Bounding an observable with 2-RDM conditions: 7 electrons in 7 orbitals of Fe(CO)₂H₂⁻

Fe(CO)₂H₂⁻, tetrahedral at the metal. Its heavy atoms lie in the xz plane. Bond lengths in Å: C2–O3, C4–O5 1.15. We keep 7 electrons in 7 localized ROHF/def2-SVP orbitals of the doublet, and freeze the other 50. Filled in the mean field: 1 = π(C2–O3), 2 = πy(C4–O5), 3 = π(C4–O5). Half filled: 4 = dxz(Fe). Empty: 5 = πy*(C4–O5), 6 = π*(C2–O3), 7 = π*(C4–O5).

H = Σ h_pq E_pq + ½ Σ (pq|rs)(E_pq E_rs − δ_qr E_ps), where E_pq = a_p†a_q + b_p†b_q, and a and b annihilate up and down electrons. Our bounds are for this finite model, defined by these rounded integrals, with h_pq = h_qp, (pq|rs) = (qp|rs) = (rs|pq) and all others zero. Repulsion integrals under 4 were replaced by their mean field. All energies are in millihartree.
h11 = −1788, h22 = −2721, h33 = −2721, h44 = −1439, h55 = −1936, h66 = −1354, h77 = −1972, h13 = −3, h14 = −8, h16 = 26, h17 = −11, h25 = 244, h34 = −38, h36 = 14, h37 = 239, h46 = 11, h47 = 71, h67 = −14
(11|11) = 655, (11|22) = 118, (11|33) = 119, (11|44) = 197, (11|55) = 139, (11|66) = 486, (11|77) = 143, (22|22) = 658, (22|33) = 599, (22|44) = 195, (22|55) = 480, (22|66) = 142, (22|77) = 457, (33|33) = 655, (33|44) = 197, (33|55) = 451, (33|66) = 143, (33|77) = 486, (44|44) = 808, (44|55) = 298, (44|66) = 313, (44|77) = 313, (55|55) = 515, (55|66) = 181, (55|77) = 480, (66|66) = 528, (66|77) = 189, (77|77) = 528
(16|16) = 120, (23|23) = 29, (25|25) = 117, (27|27) = 11, (35|35) = 11, (37|37) = 120, (45|45) = 4, (46|46) = 12, (47|47) = 12, (57|57) = 21, (67|67) = 6
(11|14) = 17, (11|16) = −115, (11|17) = −7, (11|25) = 11, (11|36) = 7, (11|37) = 12, (11|46) = −25, (11|47) = 7, (11|67) = 12, (22|16) = 11, (22|17) = 6, (22|25) = −117, (22|34) = 15, (22|36) = −7, (22|37) = −99, (22|46) = 7, (22|47) = −23, (22|67) = 10, (33|16) = 12, (33|17) = 7, (33|25) = −98, (33|34) = 17, (33|36) = −7, (33|37) = −115, (33|46) = 7, (33|47) = −25, (33|67) = 12, (44|14) = −9, (44|16) = 43, (44|17) = −7, (44|25) = 40, (44|34) = −9, (44|36) = −7, (44|37) = 43, (44|46) = 61, (44|47) = 61, (44|67) = −44, (55|16) = 18, (55|17) = 5, (55|25) = 25, (55|37) = 19, (55|46) = 15, (55|47) = −14, (55|67) = 4, (66|16) = 27, (66|25) = 18, (66|36) = 6, (66|37) = 20, (66|46) = −16, (66|47) = 16, (66|67) = 5, (77|16) = 20, (77|17) = 6, (77|25) = 17, (77|37) = 27, (77|46) = 16, (77|47) = −16, (77|67) = 5
(14|16) = −12, (16|17) = 5, (23|27) = −9, (23|35) = −8, (23|57) = 15, (25|34) = −10, (25|36) = 4, (25|37) = 96, (27|35) = 11, (27|57) = 4, (34|37) = −12, (35|57) = 4, (36|37) = 5, (46|47) = 4, (46|67) = −5, (47|67) = −5

We want two-sided bounds on A = d5, the probability that πy*(C4–O5) is doubly occupied, in the lowest doublet. Which conditions matter for it? The variational 2-RDM (two-electron reduced density matrix) lower bound, or bootstrap, is a semidefinite program. Its unknowns are the one- and two-body moments (expectation values), and it minimizes ⟨H⟩ under conditions that the true state meets. The moments that it finds, the minimizer, need not be those of any state. They can be taken real, and averaged over spin rotations and the changes of orbitals' signs that leave H unchanged. For an open shell, averaging over rotations makes the program smaller but the bound weaker. We start with the sum rules ⟨N⟩ = 7, ⟨E_pq N⟩ = 7⟨E_pq⟩ and ⟨S²⟩ = ¾, and with ⟨O†O⟩ ≥ 0 for every O that removes two electrons (the P condition), adds two (Q) or moves one (G). To bound A, we minimize ⟨A⟩ or ⟨−A⟩ instead, with the ceiling ⟨H⟩ ≤ −9527.16, which is just above the energy of the trial state. At each step we try further conditions, going on to larger ones, up to a limit, if none gains much. We shortlist them by their results, and from that list keep the cheapest that narrows the range at least half as much as the best. Tables also give the gain in the energy bound.

For orbital 1, say, α1 = a1†a1, β1 = b1†b1, α1′ = 1 − α1, n1 = E11, m1 = 2 − n1, q1 = n1 − 1, S1 is its spin, and z1, s1 and d1 project on zero, single and double occupation. A configuration lists the number of electrons in each orbital. We compare with a trial state, here the lowest doublet eigenvector, at −9527.166. Its main configurations, with their weights rounded down, are 2221000 94.8%, 2111101 1.6%, 0221020 1.1%, 2201002 0.86%, 2021200 0.80%, 2121100 0.13%. Numbers are computed in floating point unless they are called proved. Proved bounds are rounded outwards. Unproved energies and gains can be off by 1 in their last digit, as we round them so that they add up. Working uses the printed numbers, an expectation value given without working uses the unrounded moments, and a 0 may be a small number rounded.

The trial state has ⟨A⟩ = 0.00895. Adding λA to H, made Hermitian, would change its energy by λ⟨A⟩ − ½χλ² to second order, with χ = 0.0166 per hartree. So actual states with a small extra energy g can shift ⟨A⟩ by about √(2χg). P, Q and G bound the energy by −9529.474, which is g = 2.314 below the ceiling, and that suggests a range of ±0.00876. Diagonalizing H + λA for all λ shows that actual doublet states within that g shift it by −0.00662 and +0.01087 at most.

Step 1. The range is 0.00274 to 0.02586, a width of 0.02312. We always look at the end that is further from the trial state's value. Here that is the upper end, the minimizer of ⟨−A⟩. We show a few of the moments, rounded, in units of 10⁻⁴. We mostly pick ones that differ a lot from the trial state's, or that A or a test below depends on.
moment | meaning | trial state | minimizer
d5 | πy*(C4–O5) doubly occupied | 90 | 259
n5 | electrons in πy*(C4–O5) | 370 | 630
S2·S4 | spin correlation of πy(C4–O5) and dxz(Fe) | −1 | 55
S2·S5 | spin correlation of πy(C4–O5) and πy*(C4–O5) | −139 | −112
S3·S5 | spin correlation of π(C4–O5) and πy*(C4–O5) | 21 | 37
S4·S5 | spin correlation of dxz(Fe) and πy*(C4–O5) | 1 | 85
E52² | a pair from πy(C4–O5) to πy*(C4–O5) | −1762 | −2441
Against the trial state, the minimizer changes the terms of H that move no electrons by +15.39. Among the others, it saves most on moving a pair from πy(C4–O5) to πy*(C4–O5) (−7.95).

To find the numbered tests, we scan thousands of simple inequalities at the minimizer, and pick a few that it breaks, favouring short ones with a large estimated gain. For contrast, we sometimes add one that it meets.

(1) W = 2 S2·S5 − S3·S5 vanishes unless πy*(C4–O5) has an unpaired electron. If only orbital 2 has one too, W ≥ −3/2, and if only 3 has, W ≥ −¼. If both have, W is ¼ in the quartet and −¼ ± ½√7 in the doublets. So, rounding down, W ≥ −(13/8) s5.
⟨(13/8) s5 + 2 S2·S5 − S3·S5⟩ = (13/8)(113) + 2(−112) − 37 ≈ −77, which is impossible. The trial state gives 11.6.

(2) While dxz(Fe) holds one electron, the other orbitals have spin 0 or 1, to make ½ in all. Then S4·S = ½(S² + S4² − (S − S4)²) is ¾ or −¼. So S4·S ≤ ¾ s4.
⟨S4·S⟩ = ⟨¾ s4 + S1·S4 + S2·S4 + S3·S4 + S4·S5 + S4·S6 + S4·S7⟩ = ¾(9900) + 6 + 55 + 9 + 85 + (−71) + (−64) = 7445
⟨¾ s4 − S4·S⟩ = ¾(9900) − 7445 = −20, which is impossible. The trial state gives 0.

(3) An odd number of electrons in πy(C4–O5) leaves a net spin. With Y = m2 − 1 and T = S2 + 2 S5, Y + 2Tz is odd, so its square is at least 1, and averaging over rotations gives 3Y² + 4T² ≥ 3.
⟨Y²⟩ = ⟨1 − m2 + 2 z2⟩ = 10000 − 575 + 2(168) = 9761
⟨T²⟩ = ⟨¾ s2 + 3 s5 + 4 S2·S5⟩ = ¾(240) + 3(113) + 4(−112) = 71
⟨3Y² + 4T² − 3⟩ = 3(9761) + 4(71) − 30000 = −433, which is impossible. The trial state gives 73.

Erdahl's T1 condition is ⟨O†O + OO†⟩ ≥ 0 for any sum O of products of three annihilators. The three-body terms cancel. T2 is like T1, but for products of a creator followed by two annihilators. T2′ extends T2 by letting each of its two squares add its own single annihilators, on any of the same orbitals, to O. Three sets in braces give the orbitals for each of O's three factors. Doublet or quartet limits O to that spin. A triangle inequality says that the probabilities of an occupation pattern on three spin orbitals and of its opposite have a nonnegative sum. The Brillouin conditions are ⟨[H, E_pq]⟩ = 0, which holds in any eigenstate.
A condition's cost is its number of Lagrange multipliers: one for an equation or inequality, and r(r + 1)/2 for each spin block with r rows, which makes 3724 for P, Q and G.
To search for good orbitals for a type of condition, we estimate the gains of many choices for the end that we look at, solve with up to three of the most promising, and list the best for that end. Other candidates may just take the orbitals of a numbered test. In all we solve with 14 conditions, and list 10.
condition | cost | energy gain | least ⟨A⟩ | greatest ⟨A⟩ | width
(3) alone | 1 | 0.000 | 0.00274 | 0.02490 | 0.02216
(1) alone | 1 | 0.000 | 0.00274 | 0.02476 | 0.02202
(2) alone | 1 | 0.065 | 0.00278 | 0.02572 | 0.02294
(2) for every choice of orbitals | 7 | 0.065 | 0.00278 | 0.02572 | 0.02294
Brillouin conditions | 21 | 0.000 | 0.00275 | 0.02582 | 0.02307
(3) for every choice of orbitals | 42 | 0.030 | 0.00279 | 0.02479 | 0.02200
quartet T1 | 630 | 0.324 | 0.00318 | 0.02453 | 0.02135
T1 on {2,3,4}{2,5,7}{3,4,5,7} | 721 | 0.356 | 0.00313 | 0.02172 | 0.01859
all triangle inequalities | 728 | 0.268 | 0.00309 | 0.02342 | 0.02033
T2′ on {3,5}†{2,3,5}{2,3,7} | 744 | 0.093 | 0.00281 | 0.02237 | 0.01956
The Brillouin conditions close 0% of the energy gap, and under 1% of the range. We keep T1 on {2,3,4}{2,5,7}{3,4,5,7}.

Step 2. We look at the upper end, the minimizer of ⟨−A⟩.
moment | meaning | trial state | minimizer
d5 | πy*(C4–O5) doubly occupied | 90 | 217
n5 | electrons in πy*(C4–O5) | 370 | 613
q4n6 | excess electrons in dxz(Fe) times electrons in π*(C2–O3) | 2 | −119
S1·S4 | spin correlation of π(C2–O3) and dxz(Fe) | 0 | 32
E52² | a pair from πy(C4–O5) to πy*(C4–O5) | −1762 | −2559

(4) The spin of dxz(Fe) can couple to π(C2–O3) only while that holds one electron, and S1·S4 is −¾ in a singlet and ¼ in a triplet. So S1·S4 ≤ ¼ s1.
⟨¼ s1 − S1·S4⟩ = ¼(15) − 32 = −28.25, which is impossible. The trial state gives 3.4.

(5) An odd number of electrons in π(C2–O3), dxz(Fe) and π*(C2–O3) leaves a net spin. With Y = m1 − q4 − n6 and T = S1 − S4 + S6, Y + 2Tz is odd, so 3Y² + 4T² ≥ 3.
⟨Y²⟩ = ⟨1 + m1 + n6 + 2 z1 − s4 + 2 d6 − 2 m1q4 − 2 m1n6 + 2 q4n6⟩ = 10000 + 280 + 285 + 2(133) − 9929 + 2(134) − 2(−98) − 2(542) + 2(−119) = 44
⟨T²⟩ = ⟨¾ s1 + ¾ s4 + ¾ s6 − 2 S1·S4 + 2 S1·S6 − 2 S4·S6⟩ = ¾(15) + ¾(9929) + ¾(18) − 2(32) + 2(−11) − 2(−13) = 7411.5
⟨3Y² + 4T² − 3⟩ = 3(44) + 4(7411.5) − 30000 = −222, which is impossible. The trial state gives 9.

Braces limit O to some orbitals. We can ask that a few orbitals have a positive reduced density matrix, with only the electron numbers and spins that the other orbitals can complete. Its higher moments are new unknowns, shared with any other condition on those orbitals. Three-positivity is ⟨O†O⟩ ≥ 0 for every O with terms of degree one and three, with the three-body moments as new unknowns.
We solve with 15 conditions, and list 10.
condition | cost | energy gain | least ⟨A⟩ | greatest ⟨A⟩ | width
(4) alone | 1 | 0.032 | 0.00316 | 0.02161 | 0.01845
(5) alone | 1 | 0.051 | 0.00315 | 0.02145 | 0.01830
Brillouin conditions | 21 | 0.007 | 0.00315 | 0.02164 | 0.01849
(4) for every choice of orbitals | 42 | 0.033 | 0.00316 | 0.02160 | 0.01844
density matrix of {1,4,6} | 105 | 0.371 | 0.00359 | 0.01974 | 0.01615
density matrices of {1,2,4}, {1,3,4}, {1,4,6} and {1,4,7} | 420 | 0.439 | 0.00372 | 0.01952 | 0.01580
T2′ on {1,4,6} | 606 | 0.272 | 0.00345 | 0.02022 | 0.01677
all triangle inequalities | 728 | 0.191 | 0.00332 | 0.02098 | 0.01766
density matrix of {2,3,5,7} | 943 | 0.295 | 0.00339 | 0.01896 | 0.01557
three-positivity on {1,4,6} | 1094 | 0.363 | 0.00358 | 0.01976 | 0.01618
We keep the density matrix of {1,4,6}.

Step 3. We look at the upper end, the minimizer of ⟨−A⟩. The unit is now 10⁻⁵.
moment | meaning | trial state | minimizer
d5 | πy*(C4–O5) doubly occupied | 895 | 1974
n5 | electrons in πy*(C4–O5) | 3704 | 5821
m3n6 | holes in π(C4–O5) times electrons in π*(C2–O3) | 101 | 794
n6n7 | electrons in π*(C2–O3) times electrons in π*(C4–O5) | 97 | 669
E52² | a pair from πy(C4–O5) to πy*(C4–O5) | −17615 | −25315

(6) This tests the spins and occupations of π(C2–O3), π(C4–O5) and π*(C4–O5) with the T1 operators u = a1b3a6, v = a1a3b7 and w = a1b3a7, writing (u,v) for ⟨u†v + vu†⟩.
(u,u) = ⟨α1β3α6 + α1′β3′α6′⟩ = ⟨½ n6 + ¼ m1m3 − ¼ m1n6 − ¼ m3n6 − ⅓ S1·S3 + ⅓ S1·S6 − ⅓ S3·S6⟩ = ½(2774) + ¼(467) − ¼(5242) − ¼(794) − ⅓(73) + ⅓(−105) − ⅓(98) ≈ −97, which is already impossible
(v,v) = ⟨α1α3β7 + α1′α3′β7′⟩ = ⟨½ n7 + ¼ m1m3 − ¼ m1n7 − ¼ m3n7 + ⅓ S1·S3 − ⅓ S1·S7 − ⅓ S3·S7⟩ = ½(4169) + ¼(467) − ¼(328) − ¼(6221) + ⅓(73) − ⅓(−88) − ⅓(−1346) ≈ 1066
(w,w) = ⟨α1β3α7 + α1′β3′α7′⟩ = ⟨½ n7 + ¼ m1m3 − ¼ m1n7 − ¼ m3n7 − ⅓ S1·S3 + ⅓ S1·S7 − ⅓ S3·S7⟩ = ½(4169) + ¼(467) − ¼(328) − ¼(6221) − ⅓(73) + ⅓(−88) − ⅓(−1346) = 959
(u,v) = ⟨−a3†b7†b3a6⟩ = ⟨⅙ E76m3 − ⅓ E73E36⟩ = ⅙(365) − ⅓(375) ≈ −64
(u,w) = ⟨a7†a6 − a7†a6α1′ − a7†a6β3′⟩ = ⟨½ E76 − ⅙ E76m1 − ⅓ E76m3 − ⅙ E71E16 + ⅙ E73E36⟩ = ½(201) − ⅙(275) − ⅓(365) − ⅙(126) + ⅙(375) = −25.5
(v,w) = ⟨−a3†b7†b3a7⟩ = ⟨⅔ S3·S7⟩ = ⅔(−1346) ≈ −897
For O = 3u + v + w, (O,O) = 9(−97) + 1066 + 959 + 6(−64) + 6(−25.5) + 2(−897) = −1179, which is impossible. The trial state gives 78.

(7) Let T = S1 + S6 + S7, the spin of π(C2–O3), π*(C2–O3) and π*(C4–O5), and X = s7 − s1 − s6. If just 7 is singly occupied, X = 1 and a spin is left over, so T² ≥ ¾. Otherwise X ≤ 0. So T² ≥ ¾X.
⟨T² − ¾X⟩ = ⟨(3/2) s1 + (3/2) s6 + 2 S1·S6 + 2 S1·S7 + 2 S6·S7⟩ = (3/2)(156) + (3/2)(243) + 2(−105) + 2(−88) + 2(−72) = 68.5, so it holds. The trial state gives 234.

(8) An odd number of electrons in π(C2–O3), π*(C2–O3) and π*(C4–O5) leaves a net spin. With Y = m1 − n6 + n7 − 1 and T = S1 + S6 + S7, Y + 2Tz is odd, so 3Y² + 4T² ≥ 3.
⟨Y²⟩ = ⟨1 − m1 + 3 n6 − n7 + 2 z1 + 2 d6 + 2 d7 − 2 m1n6 + 2 m1n7 − 2 n6n7⟩ = 100000 − 2727 + 3(2774) − 4169 + 2(1286) + 2(1266) + 2(1101) − 2(5242) + 2(328) − 2(669) = 97566
⟨T²⟩ = ⟨¾ s1 + ¾ s6 + ¾ s7 + 2 S1·S6 + 2 S1·S7 + 2 S6·S7⟩ = ¾(156) + ¾(243) + ¾(1967) + 2(−105) + 2(−88) + 2(−72) = 1244.5
⟨3Y² + 4T² − 3⟩ = 3(97566) + 4(1244.5) − 300000 = −2324, which is impossible. The trial state gives 69.

We solve with 21 conditions, and list 10. From a long list like this one we also drop some at random, but never the best of all for that end.
condition | cost | energy gain | least ⟨A⟩ | greatest ⟨A⟩ | width
(8) alone | 1 | 0.012 | 0.00359 | 0.01960 | 0.01601
Brillouin conditions | 21 | 0.011 | 0.00361 | 0.01958 | 0.01597
(8) for every choice of orbitals | 105 | 0.016 | 0.00360 | 0.01959 | 0.01599
T1 on {1,3,6,7} | 220 | 0.079 | 0.00367 | 0.01944 | 0.01577
density matrices of {1,6,7}, {2,3,5}, {2,5,7} and {4,6,7} | 420 | 0.412 | 0.00424 | 0.01790 | 0.01366
T2′ on {4,6,7} | 606 | 0.144 | 0.00384 | 0.01939 | 0.01555
quartet T2 on {2,3,5,7}†{1,2,5,7}{2,3,5,6,7} | 1596 | 0.084 | 0.00363 | 0.01901 | 0.01538
density matrices of {2,3,5,7} and {4,5,6,7} | 1886 | 0.771 | 0.00484 | 0.01558 | 0.01074
T1 on {1,2,3,4,6,7} | 2695 | 0.325 | 0.00408 | 0.01840 | 0.01432
quartet T2 on {1,2,3,5,6,7} | 4095 | 0.148 | 0.00372 | 0.01878 | 0.01506
We keep the density matrices of {2,3,5,7} and {4,5,6,7}.

Step 4. We look at the upper end, the minimizer of ⟨−A⟩.
moment | meaning | trial state | minimizer
d5 | πy*(C4–O5) doubly occupied | 895 | 1558
n5 | electrons in πy*(C4–O5) | 3704 | 5062
z1 | π(C2–O3) empty | 1217 | 1240
m1n6 | holes in π(C2–O3) times electrons in π*(C2–O3) | 4943 | 5053
E52² | a pair from πy(C4–O5) to πy*(C4–O5) | −17615 | −23165

(9) W = 2 S1·S6 + S1·S7 vanishes unless π(C2–O3) has an unpaired electron. If only orbital 6 has one too, W ≥ −3/2, and if only 7 has, W ≥ −¾. If both have, W is ¾ in the quartet and −¾ ± ½√3 in the doublets. So, rounding down, W ≥ −(13/8) s1.
⟨(13/8) s1 + 2 S1·S6 + S1·S7⟩ = (13/8)(152) + 2(−105) + (−73) = −36, which is impossible. The trial state gives 19.6.

(10) This tests the amplitude for moving an electron from π(C4–O5) to π*(C2–O3) with the T1 operators u = a1b3a6 and v = a1a6b6.
(u,u) = ⟨α1β3α6 + α1′β3′α6′⟩ = ⟨½ n6 + ¼ m1m3 − ¼ m1n6 − ¼ m3n6 − ⅓ S1·S3 + ⅓ S1·S6 − ⅓ S3·S6⟩ = ½(2647) + ¼(298) − ¼(5053) − ¼(417) − ⅓(54) + ⅓(−105) − ⅓(−6) = −20.5, which is already impossible
(v,v) = ⟨α1α6β6 + α1′α6′β6′⟩ = ⟨½ m1 + d6 − ½ m1n6⟩ = ½(2632) + 1215 − ½(5053) = 4.5
(u,v) = ⟨b6†b3α1′ − b6†b3α6⟩ = ⟨−½ E63n6 + ⅓ E63m1 − ⅙ E61E13⟩ = −½(−49) + ⅓(27) − ⅙(8) ≈ 32
For O = u − v, (O,O) = −20.5 + 4.5 − 2(32) = −80, which is impossible. The trial state gives 4.

We solve with 20 conditions, and list 10.
condition | cost | energy gain | least ⟨A⟩ | greatest ⟨A⟩ | width
(10) alone | 1 | 0.008 | 0.00485 | 0.01553 | 0.01068
(9) alone | 1 | 0.002 | 0.00484 | 0.01556 | 0.01072
Brillouin conditions | 21 | 0.013 | 0.00487 | 0.01542 | 0.01055
density matrix of {1,6,7} | 105 | 0.032 | 0.00492 | 0.01542 | 0.01050
T2 on {1,4,5,6,7}†{1,7}{1,3,6} | 1865 | 0.022 | 0.00489 | 0.01546 | 0.01057
T1 on {1,2,3,4,6,7} | 2695 | 0.057 | 0.00496 | 0.01530 | 0.01034
quartet T2 on {1,2,3,4,6,7}†{1,3,5,6,7}{2,3,5,6,7} | 4095 | 0.045 | 0.00490 | 0.01533 | 0.01043
all of T1 | 6958 | 0.089 | 0.00501 | 0.01504 | 0.01003
T2′ on {2,3,4,5,6,7}†{2,3,5}{2,4,5,7} | 10263 | 0.336 | 0.00560 | 0.01377 | 0.00817
T2′ on {2,3,4,5,7} | 10455 | 0.248 | 0.00532 | 0.01416 | 0.00884
We keep T2′ on {2,3,4,5,6,7}†{2,3,5}{2,4,5,7}.

Step 5. We look at the upper end, the minimizer of ⟨−A⟩.
moment | meaning | trial state | minimizer
d5 | πy*(C4–O5) doubly occupied | 895 | 1377
m2 | holes in πy(C4–O5) | 3705 | 4664
n5 | electrons in πy*(C4–O5) | 3704 | 4682
m1n6 | holes in π(C2–O3) times electrons in π*(C2–O3) | 4943 | 5064
E52² | a pair from πy(C4–O5) to πy*(C4–O5) | −17615 | −21658

(11) This tests the amplitude for moving two electrons from π(C2–O3) and π*(C2–O3) to π*(C4–O5) with the T2 operators u = b7†a1a6 and v = b1†a1a7.
(u,u) = ⟨α1α6β7′ + α1′α6′β7⟩ = ⟨½ n6 − ¼ m1n6 + ¼ m1n7 − ¼ n6n7 + ⅓ S1·S6 + ⅓ S1·S7 + ⅓ S6·S7⟩ = ½(2617) − ¼(5064) + ¼(192) − ¼(201) + ⅓(−104) + ⅓(−40) + ⅓(−8) ≈ −10.4, which is already impossible
(v,v) = ⟨α1β1′α7 + α1′β1α7′⟩ = ⟨½ m1 − z1 + ⅔ S1·S7⟩ = ½(2637) − 1245 + ⅔(−40) ≈ 47
(u,v) = ⟨−a7†b7†b1a6⟩ = ⟨−½ E71E76⟩ = −½(15) = −7.5
For O = 8u + v, (O,O) = 64(−10.4) + 47 + 16(−7.5) ≈ −739, which is impossible. The trial state gives 238.

We solve with 19 conditions, and list 10.
condition | cost | energy gain | least ⟨A⟩ | greatest ⟨A⟩ | width
Brillouin conditions | 21 | 0.004 | 0.00562 | 0.01372 | 0.00810
(11) for every choice of orbitals | 210 | 0.002 | 0.00560 | 0.01376 | 0.00816
T2 on {1,6,7} | 423 | 0.009 | 0.00562 | 0.01372 | 0.00810
all triangle inequalities | 728 | 0.002 | 0.00560 | 0.01376 | 0.00816
quartet T2 on {1,3,4,6,7} | 1275 | 0.022 | 0.00566 | 0.01364 | 0.00798
T1 on {1,3,4,5,6,7} | 2695 | 0.039 | 0.00573 | 0.01355 | 0.00782
doublet T2 on {1,3,4,6,7}†{1,6}{1,3,4,6,7} | 3240 | 0.093 | 0.00596 | 0.01329 | 0.00733
quartet T2 on {1,2,3,6}†{1,3,4,5,6,7}{2,3,4,5,6,7} | 3570 | 0.019 | 0.00565 | 0.01367 | 0.00802
T2 on {1,3,4,6,7}†{1,6}{1,3,4,6,7} | 3870 | 0.094 | 0.00596 | 0.01329 | 0.00733
all of T1 | 6958 | 0.047 | 0.00576 | 0.01350 | 0.00774
We keep doublet T2 on {1,3,4,6,7}†{1,6}{1,3,4,6,7}.

Step 6. We look at the upper end, the minimizer of ⟨−A⟩.
moment | meaning | trial state | minimizer
d5 | πy*(C4–O5) doubly occupied | 895 | 1329
m2 | holes in πy(C4–O5) | 3705 | 4574
n5 | electrons in πy*(C4–O5) | 3704 | 4581
m1n6 | holes in π(C2–O3) times electrons in π*(C2–O3) | 4943 | 5031
E52² | a pair from πy(C4–O5) to πy*(C4–O5) | −17615 | −21288

(12) This tests the amplitude for moving an electron from dxz(Fe) to π*(C4–O5) with the T1 operators u = a1a4a6 and v = a1a6a7.
(u,u) = ⟨α1α4α6 + α1′α4′α6′⟩ = ⟨¼ m1 + ¼ n6 − ¼ m1q4 − ¼ m1n6 + ¼ q4n6 + ⅓ S1·S4 + ⅓ S1·S6 + ⅓ S4·S6⟩ = ¼(2616) + ¼(2607) − ¼(41) − ¼(5031) + ¼(0) + ⅓(−5) + ⅓(−102) + ⅓(−2) ≈ 1.4
(v,v) = ⟨α1α6α7 + α1′α6′α7′⟩ = ⟨½ m1 − ¼ m1n6 − ¼ m1n7 + ¼ n6n7 + ⅓ S1·S6 + ⅓ S1·S7 + ⅓ S6·S7⟩ = ½(2616) − ¼(5031) − ¼(77) + ¼(86) + ⅓(−102) + ⅓(−7) + ⅓(−15) ≈ 11.2
(u,v) = ⟨a7†a4α1′ − a7†a4α6⟩ = ⟨⅙ E74m1 − ⅙ E74n6 + ⅙ E71E14 + ⅙ E64E76⟩ = ⅙(−141) − ⅙(−127) + ⅙(−76) + ⅙(38) ≈ −8.7
For O = 2u + v, (O,O) = 4(1.4) + 11.2 + 4(−8.7) = −18, which is impossible. The trial state gives 8.

The stability condition is ⟨[O†, [H, O]]⟩ ≥ 0 for every combination O of the E_pq, which keeps N and S and so can't lower the energy.
We solve with 15 conditions, and list 10.
condition | cost | energy gain | least ⟨A⟩ | greatest ⟨A⟩ | width
(12) alone | 1 | 0.002 | 0.00596 | 0.01328 | 0.00732
Brillouin conditions | 21 | 0.004 | 0.00598 | 0.01325 | 0.00727
T2′ on {1,5,6} | 606 | 0.000 | 0.00596 | 0.01329 | 0.00733
all triangle inequalities | 728 | 0.000 | 0.00596 | 0.01329 | 0.00733
density matrix of {1,4,6,7} | 943 | 0.050 | 0.00614 | 0.01298 | 0.00684
three-positivity on {1,5,6} | 1094 | 0.002 | 0.00596 | 0.01329 | 0.00733
stability condition | 1225 | 0.000 | 0.00596 | 0.01329 | 0.00733
T1 on {3,5,6,7}{1,2,5,6,7}{2,4,5,6,7} | 4690 | 0.010 | 0.00599 | 0.01323 | 0.00724
all of T1 | 6958 | 0.018 | 0.00603 | 0.01320 | 0.00717
quartet T2 on {1,3,4,5,6,7}†{1,3,4,5,6,7}{2,3,4,5,6,7} | 8001 | 0.008 | 0.00598 | 0.01325 | 0.00727
We keep the density matrix of {1,4,6,7}.

For comparison, we add whole conditions to P, Q and G in place of ours.
condition | cost | energy gap | width | width with the Brillouin conditions too
all of T1 | 6958 | 1.235 | 0.01429 | 0.01424
all of T2′ | 74781 | 0.064 | 0.00317 | 0.00316

For the member of the multiplet with Sz = S, which S₊ annihilates, instead of the average over rotations, P, Q and G alone would cost 10675 and leave an energy gap of 1.434.

For the conditions that we kept, the Lagrange multipliers write A and −A as constants plus terms with nonnegative expectation values (sum-of-squares certificates, too long to print). Rounding them and the trial state, checking in exact arithmetic and rounding the result outwards proves 0.00614 ≤ ⟨A⟩ ≤ 0.01299.